A copper complex with 21 nuclei, in a field

An electron spin 1/2 has H = 50 Sᶻ + Σ A S·I (model values, MHz) with 1 × ⁶³Cu (I = 3/2, A = 15), 8 × ¹⁴N (I = 1, A = 8), 4 × ³¹P (I = 1/2, A = 2) and 8 × ³¹P (I = 1/2, A = −1). Bound the lowest energy E at M = Sᶻ + Σ Iᶻ = −6, 0 and 8.

Bounds are rounded outwards (lower ones down, upper ones up), and the pieces' minima and the coefficients in Hψ/ψ are rounded down. Gains and percentages come from the printed bounds.

A star of bonds has no sign problem, so by Perron–Frobenius each group's total spin K is maximal in the lowest state, K = (3/2, 8, 2, 4). Give each a piece A S·K + βSᶻ − μm, with m = Sᶻ + Kᶻ. These sum to H − μM if Σβ = 50 + 3μ, and then E ≥ μM + the sum of their minima. Their lower Breit–Rabi levels are −A/4 − μm − ½√(A²(K+½)² + 2Aβm + β²), or AK/2 ± β/2 − μm in the stretched states m = ±(K+½). With μ = 0, β = (39, 6, 5, 0) gives E ≥ −33.713 − 38.675 − 4.973 − 2.000 = −79.361 at every M.

Barta's bound is E ≥ min Hψ/ψ for any ψ > 0, with the off-diagonal elements made negative. View a group as 2K qubits with n up, and take ψ = Π zⁿ. To the diagonal energy, flip-flops add −Σ|A|z(2K − n)/2 with the electron up, and −Σ|A|n/(2z) with it down.

M = −6. The basis state Sᶻ = −1/2, Kᶻ = (3/2, −1, −2, −4) gives E ≤ −(50 + 15×3/2 − 8×1 − 2×2 + 1×4)/2 = −32.25. With μ = −2 the minima are:
  A = 15, β = 9, at m = 1: −3.75 + 2 − ½√(30² + 270 + 9²) ≥ −19.435
  A = 8, β = 36, at m = −3/2: −2 − 3 − ½√(68² − 864 + 36²) ≥ −40.553
  A = 2, β = 4, at m = −3/2: −0.5 − 3 − ½√(5² − 24 + 4²) ≥ −5.562
  A = −1, β = −5, at m = −9/2 (stretched): −2 + 2.5 − 9 ≥ −8.500
So E ≥ −19.435 − 40.553 − 5.562 − 8.500 + 12 = −62.05. With z = (1.1, 0.72, 0.12, 1), Hψ/ψ is at least:
  electron up, Σn = 9: −93.56 + 15.75n₁ + 6.88n₂ + 1.12n₃, least at (0, 0, 1, 8): −92.44
  electron down, Σn = 10: 18.25 − 14.319n₁ − 9.556n₂ − 9.334n₃, least at (3, 7, 0, 0): −91.599
So E ≥ −92.44 by Barta. Diagonalizing 275 states certifies [−55.4347, −55.4346], with ⟨Kᶻ⟩ ≈ (0.40, −0.42, −1.80, −3.94).

M = 0. The basis state Sᶻ = −1/2, Kᶻ = (3/2, 5, −2, −4) gives E ≤ −(50 + 15×3/2 + 8×5 − 2×2 + 1×4)/2 = −56.25. With μ = −1.5 the minima are:
  A = 15, β = 10, at m = 1: −3.75 + 1.5 − ½√(30² + 300 + 10²) ≥ −20.278
  A = 8, β = 33, at m = 7/2: −2 + 5.25 − ½√(68² + 1848 + 33²) ≥ −40.228
  A = 2, β = 7, at m = −3/2: −0.5 − 2.25 − ½√(5² − 42 + 7²) ≥ −5.579
  A = −1, β = −4.5, at m = −9/2 (stretched): −2 + 2.25 − 6.75 ≥ −6.500
So E ≥ −20.278 − 40.228 − 5.579 − 6.500 = −72.585. With z = (1.4, 1.4, 1, 1), Hψ/ψ is at least:
  electron up, Σn = 15: −147.35 + 18n₁ + 9.6n₂ + 2n₃, least at (0, 3, 4, 8): −110.55
  electron down, Σn = 16: 18.25 − 12.858n₁ − 6.858n₂ − 2n₃, least at (3, 13, 0, 0): −109.478
So E ≥ −110.55 by Barta. Diagonalizing 360 states certifies [−66.7987, −66.7986], with ⟨Kᶻ⟩ ≈ (1.14, 4.94, −1.72, −3.96).

M = 8. The basis state Sᶻ = −1/2, Kᶻ = (3/2, 8, 2, −3) gives E ≤ −(50 + 15×3/2 + 8×8 + 2×2 + 1×3)/2 = −71.75. With μ = 0.2 the minima are:
  A = 15, β = 38, at m = 1: −3.75 − 0.2 − ½√(30² + 1140 + 38²) ≥ −33.463
  A = 8, β = 5, at m = 15/2: −2 − 1.5 − ½√(68² + 600 + 5²) ≥ −39.725
  A = 2, β = 5, at m = 3/2: −0.5 − 0.3 − ½√(5² + 30 + 5²) ≥ −5.273
  A = −1, β = 2.6, at m = −5/2: 0.25 + 0.5 − ½√(4.5² + 13 + 2.6²) ≥ −2.413
So E ≥ −33.463 − 39.725 − 5.273 − 2.413 + 1.6 = −79.274. With z = (2.1, 3.8, 18, 40), Hψ/ψ is at least:
  electron up, Σn = 23: −540.7 + 23.25n₁ + 19.2n₂ + 19n₃ + 19.5n₄, least at (0, 16, 4, 3): −99
  electron down, Σn = 24: 18.25 − 11.072n₁ − 5.053n₂ − 1.056n₃ + 0.487n₄, least at (3, 16, 4, 1): −99.551
So E ≥ −99.551 by Barta. Diagonalizing 200 states certifies [−74.8314, −74.8313], with ⟨Kᶻ⟩ ≈ (1.49, 7.98, 2.00, −2.98).

Each bound's distance from the upper end of E's enclosure, relative to that end's gain below the basis state. The last two bounds optimize a log ψ that is quadratic in the n's:
M | gain | pieces | Barta | quadratic, lower | quadratic, upper
−6 | 23.1846 | 29% | 160% | −55.69 (1.1%) | −55.4334 (<0.01%)
0 | 10.5486 | 55% | 415% | −67.53 (6.9%) | −66.7917 (0.065%)
8 | 3.0813 | 144% | 802% | −76.62 (58%) | −74.8307 (0.019%)